Sharing the kinetic energy among the terms of the potential −4/√r + r⁶ in two dimensions

In the continuum in two dimensions, H = −∇² + V(r) (ħ = 1, mass ½), with V(r) = −4/√r + r⁶. Bound the lowest level E for |m| = 1, |m| = 2 and |m| = 4 by splitting H into two one-term problems. Errors, in brackets, are relative to the kinetic energy.

Bounds are rounded outwards (lower ones down, upper ones up), and the scaled levels ε are rounded down. Errors come from the printed numbers.

Give each term a share x of T = −∇². The lowest level of a sum is at least the sum of the lowest levels, which by scaling are 4^(4/3) ε/x^(1/3) for −4/√r and x^(3/4) ε for r⁶. Each ε is the level for coefficients of unit size. It depends on λ, where the centrifugal term is (λ² − ¼)/r². Validated node counts bound ε from below. The best shares make ⟨T⟩ equal in the pieces' own ground states. Next, λ²/r² can have its own shares y, so that a piece's kinetic part is proportional to x(−d²/dr² − 1/(4r²)) + yλ²/r², and its own λ is λ√(y/x). The best y make the pieces agree on ⟨1/r²⟩ too. Moments are uncertified, as is a piece's slack, which is its energy in the true state minus its lowest level. Errors are measured from the middle of the true level's interval.

For |m| = 1, λ = 1, and the true level has 1.7820 < E < 1.7821, ⟨T⟩ ≈ 5.06 and ⟨1/r²⟩ ≈ 2.39. With ε = −0.34284 and 6.29849, equal shares give −2.743 + 3.745, or E ≥ 1.00 (15%), and ⟨T⟩ ≈ 1.83 and 5.62. Shares 0.233 and 0.767 give −3.538 + 5.162, or E ≥ 1.62 (3.2%), with ⟨T⟩ ≈ 5.06 and 5.05, and ⟨1/r²⟩ ≈ 3.12 and 2.21. With both kinds of share:
term | x | y | own λ | ε | level | ⟨1/r²⟩ | share of slack
−4/√r | 0.11 | 0.356 | 1.7990 | −0.262481 | −3.4784 | 2.42 | 87%
r⁶ | 0.89 | 0.644 | 0.85064 | 5.69043 | 5.2142 | 2.43 | 13%
This sums to E ≥ 1.735 (0.93%), so y removes 71% of the error. The radial function r exp(−½(r/b)²) has ⟨H⟩ ≈ 2/b² − 3.67625/√b + 24b⁶. At b = 0.619 that is 5.220 − 4.673 + 1.350, so E ≤ 1.90 (2.3%). The radial function r exp(−½(r/b)^2.4) has ⟨H⟩ ≈ 2.750866/b² − 3.92407/√b + 8.22607b⁶. At b = 0.736 that is 5.0782 − 4.5740 + 1.3076, so E ≤ 1.812 (0.59%).

For |m| = 2, λ = 2, and the true level has 6.7432 < E < 6.7433, ⟨T⟩ ≈ 8.39 and ⟨1/r²⟩ ≈ 1.30. With ε = −0.248875 and 10.8219, equal shares give −1.991 + 6.435, or E ≥ 4.44 (27%), and ⟨T⟩ ≈ 1.33 and 9.65. Shares 0.125 and 0.875 give −3.161 + 9.791, or E ≥ 6.63 (1.3%), with ⟨T⟩ ≈ 8.43 and 8.39, and ⟨1/r²⟩ ≈ 1.61 and 1.26. With both kinds of share:
term | x | y | own λ | ε | level | ⟨1/r²⟩
−4/√r | 0.043 | 0.171 | 3.9884 | −0.170754 | −3.0948 | 1.31
r⁶ | 0.957 | 0.829 | 1.8614 | 10.1508 | 9.8216 | 1.30
This sums to E ≥ 6.726 (0.21%), so y removes 85% of the error. The radial function r² exp(−½(r/b)^2.6) has ⟨H⟩ ≈ 5.00058/b² − 3.59826/√b + 11.6675b⁶. At b = 0.771 that is 8.4122 − 4.0979 + 2.4508, so E ≤ 6.766 (0.27%).

For |m| = 4, λ = 4, and the true level has 18.21603 < E < 18.21604, ⟨T⟩ ≈ 16.7 and ⟨1/r²⟩ ≈ 0.784. With ε = −0.170467 and 21.9019, equal shares give −1.36 + 13.02, or E ≥ 11.6 (40%), and ⟨T⟩ ≈ 0.909 and 19.5. Shares 0.0564 and 0.9436 give −2.8225 + 20.9688, or E ≥ 18.146 (0.42%), with ⟨T⟩ ≈ 16.7 and 16.7, and ⟨1/r²⟩ ≈ 0.903 and 0.779. With both kinds of share:
term | x | y | own λ | ε | level | ⟨1/r²⟩
−4/√r | 0.015 | 0.0688 | 8.5666 | −0.107767 | −2.77461 | 0.784
r⁶ | 0.985 | 0.9312 | 3.8892 | 21.2251 | 20.98587 | 0.784
This sums to E ≥ 18.2112 (0.029%), so y removes 93% of the error. The radial function r⁴ exp(−½(r/b)^2.7) has ⟨H⟩ ≈ 9.877267/b² − 3.2393/√b + 25.2598b⁶. At b = 0.77 that is 16.6592 − 3.6915 + 5.2647, so E ≤ 18.233 (0.10%).